The saturation field of the Hubbard model on a chain with four-rings and four sites per cell

Spin-½ electrons move on an infinite one-dimensional lattice with sites A, B, C and D in each cell. Each cell's bonds, with the far end's cell offset in brackets, are of four types:
  α: A–B, C–D
  β: A–C
  γ: B–D
  δ: D–B(1)
Coordination numbers are 2 for A and C, and 3 for B and D.

  H = −Σ_bonds t T_ij + Σ_sites U d_i,

with T_ij = Σ_σ (c†_iσ c_jσ + h.c.), n_i = n_i↑ + n_i↓ and d_i = n_i↑ n_i↓. Here t = 1 and U = 4. There is n = 1 electron per site. A field adds −ω times the total Sᶻ. What is the least ω = ω_c at which the state with all spins up is a ground state?

Bounds are rounded outwards (lower ones down, upper ones up), and Lanczos's values of Δ up. Percentages come from the printed bounds.

A lower bound on ω_c. The polarized state cannot hop, and is an eigenstate of H with energy 0 per site. If one flipped spin changes H by Δ, a dilute gas of them wins for ω < −Δ. Apply −S⁻_A + 2 S⁻_B + S⁻_C − 2 S⁻_D, summed over the cells R with phase exp(ikR) at k = 0. Lanczos's recursion from this state has the diagonal elements 0, 4, 5140/1287, ≈4.0250, ≈3.8938 and squared couplings 10.8, 143/15, ≈5.2618, ≈7.4846. Numbers marked ≈ are rounded from exact fractions, which the later steps use. Two vectors give Δ = 2 − √(4 + 10.8) ≤ −1.8470, and further ones −2.2729, −2.3419 and −2.3604.
A larger basis has every configuration, up to translation, that H reaches in a few steps from a flip within one site. With 152 of them, the lowest Δ is about −2.369 at k = 0, −2.348 at π/6, −2.287 at π/3, −2.192 at π/2, −2.072 at 2π/3, −1.950 at 5π/6 and −1.887 at π. At k = 0 the proved bounds are:
steps | configurations | ω_c is at least
1 | 14 | 1.8507
2 | 26 | 2.2750
3 | 40 | 2.3451
4 | 56 | 2.3631
6 | 88 | 2.3683
9 | 136 | 2.3685
Going on to 184 configurations adds nothing at this precision.
The flip can also fall apart. A hole at k = 0 changes H by at most −2.6180, and a distant down electron at k = 0 by at most 1.3820, so ω_c ≥ 1.236, which is no better.

An upper bound. Spread the terms of one cell of H − ωSᶻ − μ Σ n_i over equivalent places in a cluster operator h, or in several (I, II, …). The whole is then a positive sum of symmetric copies of these, so if all spins up is lowest in each, it is an exact ground state. The table has the least ω for which this was proved, with each type of term's total shared equally and with the shares optimized. In equal sharing, each of several clusters counts once for every symmetric copy that it has per cell. The equivalent sites are A ~ C and B ~ D. Sites are named by position, so B1 is site B of cell 1.
row | sites | bonds | equal weights | optimized | excess over 2.3685 | seconds
(a) | A0 C0; A0 B0; B0 D0; D0 B1 | 1β; 1α; 1γ; 1δ | 4.325 | 3.480 | 47% | 0.2
(b) | A0 B0 C0; B0 D0 B1 | 1α 1β; 1γ 1δ | 4.189 | 3.036 | 28% | 0.2
(c) | A0 B0 C0 D0; A0 C0 D0 B1 | 2α 1β 1γ; 1α 1β 1δ | 5.333 | 3.071 | 30% | 0.4
(d) | A0 B0 C0 D0; B0 C0 D0 B1 | 2α 1β 1γ; 1α 1γ 1δ | 3.728 | 2.799 | 18% | 0.5
(e) | A0 B0 C0 D0 B1 | 2α 1β 1γ 1δ | 3.200 | 2.718 | 15% | 0.4
(f) | A0 B0 C0 D0 A1 B1 | 3α 1β 1γ 1δ | 3.097 | 2.677 | 13% | 1
(g) | D0 A1 B1 C1 D1 B2 | 2α 1β 1γ 2δ | 4.040 | 2.558 | 8.0% | 0.6
(h) | A0 B0 C0 D0 A1 B1 C1 | 3α 2β 1γ 1δ | 3.122 | 2.655 | 12% | 3
(i) | A0 B0 C0 D0 A1 B1 D1 | 3α 1β 2γ 1δ | 3.622 | 2.541 | 7.3% | 3

Row (a), with sites numbered from 1 as listed, has bonds β 12 in I, α 12 in II, γ 12 in III and δ 12 in IV. At ω = 3.49 and μ = 1.936, take
  h on I = −T_12 + 1.064(d_1 + d_2)/2 − 0.404(n_1 + n_2)/2 − 3.513(Sᶻ_1 + Sᶻ_2)/2.
  h on II = −2 T_12 + 6.936 d_1 − 0.651 d_2 − 3.468 n_1 + 0.326 n_2 − 3.467 Sᶻ_1 − 2.198 Sᶻ_2.
  h on III = −T_12 + 4.326(d_1 + d_2)/2 − 2.099(n_1 + n_2)/2 − 2.391(Sᶻ_1 + Sᶻ_2)/2.
  h on IV = −T_12 + 4.325(d_1 + d_2)/2 − 2.099(n_1 + n_2)/2 − 2.391(Sᶻ_1 + Sᶻ_2)/2.
All spins up has −2.1605, −5.9745, −3.2945 and −3.2945. With Sᶻ lower by ½, 1, 3/2, … the lowest levels exceed that by about 0.08, 0.005, 1.84, 3.51 on I; 0.003, 0.008, 3.27, 5.67 on II; 0.65, 0.003, 1.84, 2.39 on III; 0.65, 0.003, 1.84, 2.39 on IV. So ω_c ≤ 3.49. The table's 3.480 has a separate certificate, not shown, with less rounded coefficients.

Row (b) has bonds α 12, β 13 in I and γ 12, δ 23 in II. At ω = 3.04 and μ = 2.143, take
  h on I = −2 T_12 − T_13 + 6.956 d_1 + 1.044 d_3 + 0.139 d_2 − 3.621 n_1 − 0.665 n_3 − 0.212 n_2 − 4.96 Sᶻ_1 − 1.12 Sᶻ_3 − 2.026 Sᶻ_2.
  h on II = −T_12 − T_23 + 0.988 d_1 + 5.884 d_2 + 0.989 d_3 − 0.542 n_1 − 2.99 n_2 − 0.542 n_3 − 1.014 Sᶻ_1 − 2.026 Sᶻ_2 − 1.014 Sᶻ_3.
All spins up has −8.551 and −6.101. The levels exceed that by about 0.07, 0.004, 0.68, 1.21, 5.64, 8.11 on I; 0.39, 0.002, 0.70, 0.89, 3.25, 4.05 on II. So ω_c ≤ 3.04. The table's 3.036 has a separate certificate.

Row (f) has bonds α 12 34 56, β 13, γ 24, δ 46. At ω = 2.68 and μ = 2, take
  h = −0.224 T_12 − 1.627 T_34 − 0.149 T_56 − T_13 − T_24 − T_46 + 1.384 d_1 + 6.837 d_3 − 0.221 d_5 + 1.153 d_2 + 5.701 d_4 + 1.146 d_6 − 0.692 n_1 − 3.418 n_3 + 0.11 n_5 − 0.576 n_2 − 2.851 n_4 − 0.573 n_6 − 1.332 Sᶻ_1 − 3.748 Sᶻ_3 − 0.28 Sᶻ_5 − 1.183 Sᶻ_2 − 3.042 Sᶻ_4 − 1.135 Sᶻ_6.
All spins up has −13.36. The levels exceed that by about 0.0006, 0.002, 0.03, 0.26, 0.91, 1.21, 2.04, 2.37, 4.56, 5.29, 9.29, 10.72. So ω_c ≤ 2.68. The table's 2.677 has a separate certificate.

Row (g) has bonds α 23 45, β 24, γ 35, δ 13 56. At ω = 2.56 and μ = 2, take
  h = −2(T_23 + T_45)/2 − T_24 − T_35 − (T_13 + T_56)/2 + 8(d_2 + d_4)/2 + 0.383(d_1 + d_6)/2 + 7.617(d_3 + d_5)/2 − 4(n_2 + n_4)/2 − 0.191(n_1 + n_6)/2 − 3.809(n_3 + n_5)/2 − 5.12(Sᶻ_2 + Sᶻ_4)/2 − 0.975(Sᶻ_1 + Sᶻ_6)/2 − 4.145(Sᶻ_3 + Sᶻ_5)/2.
All spins up has −13.12. The levels exceed that by about 0.15, 0.001, 0.22, 0.31, 0.86, 1.13, 2.93, 3.29, 5.48, 5.99, 8.93, 10.24. So ω_c ≤ 2.56. The table's 2.558 has a separate certificate.

Row (i) is best, and equal weights reach only 3.097. Result: 2.3685 ≤ ω_c ≤ 2.541. So no larger complex can lie more than 0.1725 per flip below the best of the trial states. The upper bound comes from row (i), by a separate certificate that is not shown.